Heat-bath dynamics of sequences of 4 letters with forbidden neighbours

Each site of an infinite chain holds one of a, b, c, d. There may be no string ad, bc, bd, cb, cc, da, db or dd. A configuration's weight has a factor 2 for each b and 2 for each d. At rate 1 each site is redrawn given all the others. Bound the generator's gap Δ in equilibrium.

All bounds are rounded outwards (lower ones down, upper ones up). The percentage width comes from the printed bounds.

Minus the generator is H = Σhᵢ, with projectors hᵢ = 1 − (conditional average over site i). In each context, with a dot for that site, the odds of a:b:c:d are
1:2:1:0 in a·a
1:2:0:0 in a·b b·a b·b
1:0:0:2 in c·c
Elsewhere its value is forced.
The moves connect all fillings of 4 or more sites, so only constants are invariant.

On 2 free sites (in parentheses) between fixed ones, the nonzero blocks of H are
a(aa,ab,ac,ba,bb,ca)a: [[18,−6,−3,−6,0,−3], [−3,14,−3,0,−8,0], [−3,−6,9,0,0,0], [−3,0,0,14,−8,−3], [0,−4,0,−4,8,0], [−3,0,0,−6,0,9]]/12, characteristic polynomial x(x − 2)(12x² − 23x + 9)(12x² − 25x + 11), eigenvalues 0, (23 − √97)/24, (25 − √97)/24, (23 + √97)/24, (25 + √97)/24, …
a(aa,ab,ba,bb,ca)b (and 1 more with this spectrum): [[17,−8,−6,0,−3], [−4,12,0,−8,0], [−3,0,14,−8,−3], [0,−4,−4,8,0], [−3,0,−6,0,9]]/12, characteristic polynomial x(x − 1)(x − 2)(6x² − 12x + 5), eigenvalues 0, (6 − √6)/6, 1, (6 + √6)/6, 2
a(aa,ba,ca,cd)c (and 1 more with this spectrum): [[9,−6,−3,0], [−3,6,−3,0], [−3,−6,17,−8], [0,0,−4,4]]/12, characteristic polynomial x(x − 1)(2x² − 4x + 1), eigenvalues 0, (2 − √2)/2, 1, (2 + √2)/2
b(aa,ab,ba,bb)b: [[4,−2,−2,0], [−1,3,0,−2], [−1,0,3,−2], [0,−1,−1,2]]/3, eigenvalues 0, 1 (×2), 2
b(aa,ba)c (and 3 more with this spectrum): [[2,−2], [−1,1]]/3, eigenvalues 0, 1

The transfer matrix on a, b, c, d is [[1,2,1,0], [1,2,0,0], [1,0,0,2], [0,0,1,0]]. From x(x³ − 3x² − 3x + 8) = 0 its top eigenvalue is 3.145, with left vector (1, 1.747, 0.3985, 0.2534) and right (1, 0.8733, 0.3985, 0.1267). Unrounded, these give P(aa) = 0.117, P(ab) = 0.204, P(ac) = 0.047, P(ba) = 0.204, P(bb) = 0.357, P(ca) = 0.047, P(cd) = 0.012, P(dc) = 0.012.

Upper bounds. A test function Σₓe^(ikx)uₓ gives Δ ≤ f/S, its Dirichlet form over its variance, per site. Below, [w] is 1 where the string w occurs and 0 elsewhere. For u = [c] − [d] at k = π, f sums probability × rate × |change|² over one direction of each move that contributes: (d→a) 0.01182 × 1/3 × 1; a(c→a)a 0.03722 × 1/4 × 1; a(c→b)a 0.03722 × 1/2 × 1. S is the Fourier sum of the covariances at all distances, and both come from unrounded values. The best few distinct bounds from each length of string, with k the best multiple of π/2 or π/3 for each u:
u | mean | covariance at distance 0, 1, … | k | S | f | Δ ≤
[c] | 0.0585 | 0.0551, −0.00342, 0.0143 | π | 0.1055 | 0.02791 | 0.265
[d] | 0.0118 | 0.0117, −0.000140, 0.00225 | π | 0.0185 | 0.00394 | 0.213
[b] − [c] | 0.503 | 0.367, 0.104, 0.0535 | 0 | 0.778 | 0.265 | 0.341
[c] − [d] | 0.0467 | 0.0681, −0.0258, 0.0179 | π | 0.190 | 0.0319 | 0.168
[ac] | 0.0467 | 0.0445, −0.00218, 0.00254 | π | 0.05773 | 0.03186 | 0.552
[cd] | 0.0118 | 0.0117, −0.000140, 0.00225 | π | 0.0185 | 0.00394 | 0.213
Optimizing u on 2, 3, 4, 5 sites (4, 10, 23, 53 parameters, 0.06 s) gives Δ ≤ 0.126, 0.103, 0.0996, 0.0985 at k = π.

Lower bounds. Let εₘ be the least nonzero level of m consecutive terms with the worst fixed boundary. Terms more than 1 apart commute, so their products are ≥ 0, and ‖h‖ ≤ 1. Squaring the block and adding its translates, as Knabe did, then gives Δ ≥ (mεₘ − 1)/(m − 1), which no length below makes positive. More flexibly, a semidefinite program makes Σᵢⱼhᵢhⱼ/(m − |i − j|) − γΣhᵢ/m + Y⊗1 − 1⊗Y ≥ 0 on the block, where Y acts on the excited states of m − 1 terms, within each class of strings that they connect. Over all translates Y cancels and only distant products are missing, so H² ≥ γH and Δ ≥ γ.
m | largest matrix | εₘ ≥ | that boundary | unknowns in Y | γ | seconds
2 | 6 | 0.2928 | a…c | 7 | fails (≈ −0.41) | 0.02
3 | 15 | 0.1778 | a…c | 57 | fails (≈ −0.092) | 0.06
4 | 33 | 0.1208 | a…c | 353 | 0.00648 | 0.2
5 | 78 | 0.0898 | c…c | 1996 | 0.0593 | 3
6 | 177 | 0.0898 | c…d | – | not run | 0.05
7 | 411 | 0.0741 | c…c | – | not run | 0.3

What mattered at m = 5. Each version of that inequality is limited by a worst block state (uncertified), whose products at distance 0, 1, … add up to about the best γ, in units of its energy. With Y = 0 it has 11, 27, 24, 27, 11% of its energy on successive terms, whereas Y forces equal shares.
version | % of its energy in the leading contexts | products by distance | γ
Y = 0 | a·a: 54.8, c·c: 35.0, b·b: 5.0, a·b: 2.6, the rest: 2.6 | 1.000, −1.191, 0.071, 0.005, 0.001 | none
no products beyond distance 1 | a·a: 52, c·c: 40, b·b: 4, a·b: 2, the rest: 2 | 1.000, −1.155 | none
full | a·a: 51, c·c: 40, b·b: 5, a·b: 2, the rest: 2 | 1.0000, −1.0159, 0.0626, 0.0082, 0.0044 | 0.0593

So 0.0593 ≤ Δ ≤ 0.0985, a width of 40% of the upper bound.